Closed-walk bounds for the Kitaev model on a bond-depleted hyperkagome lattice, K = (1, 1)

Spins 1/2, with their three Pauli matrices Γ, sit on an infinite hyperkagome lattice with 1/3 of its bonds removed. Its 3D cell has six sites (A1 to A4, B1, B2), and A4(0,1,0) is A4 shifted by (0,1,0) cells. Each cell's eight bonds form two symmetry classes:
class 1, K₁ = 1: A1–B2, A2–B1, A3–B2, A4–B1 (making three-site paths)
class 2, K₂ = 1: A1–A2, A1–A4(0,1,0), A2–A3(0,0,1), A3–A4(−1,0,−1) (making chains)
A site uses a different Γ for each of its bonds in H = Σ K ΓᵢΓⱼ. Bound the ground-state energy per site, e, without assuming a flux sector.

Bounds are rounded outwards (lower ones down, upper ones up), and a tiny safety margin can shift even round values. Gaps come from the printed bounds.

Kitaev's mapping turns H into free Majorana fermions with conserved bond signs uᵢⱼ = −uⱼᵢ = ±1. For the best signs, e = −⟨|ε|⟩/2, averaged over the eigenvalues ε of Mᵢⱼ = iKuᵢⱼ. Row sums show |ε| ≤ 3. The moments μₙ = ⟨εⁿ⟩ count closed walks, and odd loops cancel against their reverses. Let w₁, w₂ be the mean product of iu around these loops, from −1 (π flux) to 1:
w₁: A1–A2–B1–A4–A3(1,0,1)–A2(1,0,0)–A1(1,0,0)–A4(1,1,0)–B1(1,1,0)–A2(1,1,0)–A3(1,1,1)–A4(0,1,0), two dodecagons a cell
w₂: A1–A2–B1–A4–A3(1,0,1)–A2(1,0,0)–A1(1,0,0)–B2(1,0,0)–A3(1,0,0)–A4(0,0,−1)–B1(0,0,−1)–A2(0,0,−1)–A3–B2, four 14-site loops a cell
With ΣK² = 3 at A1 and 2 at B1,
  μ₂ = 8/3
  μ₄ = 12
  μ₆ = 188/3
  μ₈ = 1052/3
  μ₁₀ = 6128/3
  μ₁₂ = 12220 + 8w₁
  μ₁₄ = 74520 + (616/3)w₁ + (56/3)w₂
  μ₁₆ = 461108 + (9568/3)w₁ + 512w₂

Cauchy–Schwarz gives e ≥ −√μ₂/2 ≥ −0.8165. An even polynomial that touches t = |ε| from above at 1 and 5/2 uses more:
  1475 + 2211t² − 272t⁴ + 16t⁶ − 3430t = (t − 1)²(2t − 5)²(59 + 28t + 4t²) ≥ 0.
Averaging gives 3430⟨|ε|⟩ ≤ 15329/3 for any flux. So e ≥ −15329/20580 > −0.7449.

For a trial sector, take u = 1 along each bond as listed, but −1 on A1–A2, repeated in every cell. Then w₁ = 1 and w₂ = 1, and this sector has μ₄ = 12 and μ₆ = 188/3. Hölder's inequality gives e ≤ −√(μ₂³/μ₄)/2 ≤ −0.6285, and polynomials under |ε| of degree 8, 12, 16, 20 and 32 give −0.6846, −0.6994, −0.7088, −0.7130 and −0.7179. An uncertified band sum is −0.7205.

Any even polynomial above |ε| on [0, 3] bounds e from below once every loop is given its worst flux. A linear program picks one of each degree, and Sturm's theorem checks it. The last two columns describe the uncertified optimum, and like the gap they use the loop relations.
degree | loop types | e ≥ | with loop relations | relative gap to −0.7179 | touches at t | w₁, w₂
2 | 0 | −0.8165 | −0.8165 | 14% | 1.6 | –
4 | 0 | −0.7765 | −0.7765 | 8.2% | 1.4, 3.0 | –
6 | 0 | −0.7427 | −0.7427 | 3.5% | 0.9, 2.3 | –
8 | 0 | −0.7374 | −0.7374 | 2.7% | 0.8, 2.2, 3.0 | –
10 | 0 | −0.7296 | −0.7296 | 1.6% | 0.7, 1.8, 2.5 | –
12 | 1 | −0.7282 | −0.7282 | 1.4% | 0.6, 1.7, 2.4, 3.0 | −1
14 | 2 | −0.7258 | −0.7251 | 1.0% | 0.5, 1.4, 2.1, 2.5 | −0.28, 0.36
16 | 2 | −0.7252 | −0.7244 | 0.91% | 0.5, 1.4, 2.1, 2.5, 3.0 | 0.03, 0.51
18 | 3 | −0.7242 | −0.7233 | 0.75% | 0.5, 1.2, 1.8, 2.3, 2.6 | 1, 1
20 | 9 | −0.7241 | −0.7229 | 0.70% | 0.4, 1.2, 1.7, 2.3, 2.6, 3.0 | 1, 1
Loops of types 1 and 2 merge into one of type 2, whose sign is their product. That relation requires −w₁ + 2w₂ ≤ 1. Without the relations, the optimum at degree 14 has w₁ = −1 and w₂ = 1, which makes the left side 3.

The best lower bound is the table's entry for degree 20 with loop relations, from a separate polynomial that isn't printed. So −0.7229 ≤ e ≤ −0.7179. The 0.005 between the bounds is too wide for this energy argument to fix the sign of w₁ or w₂.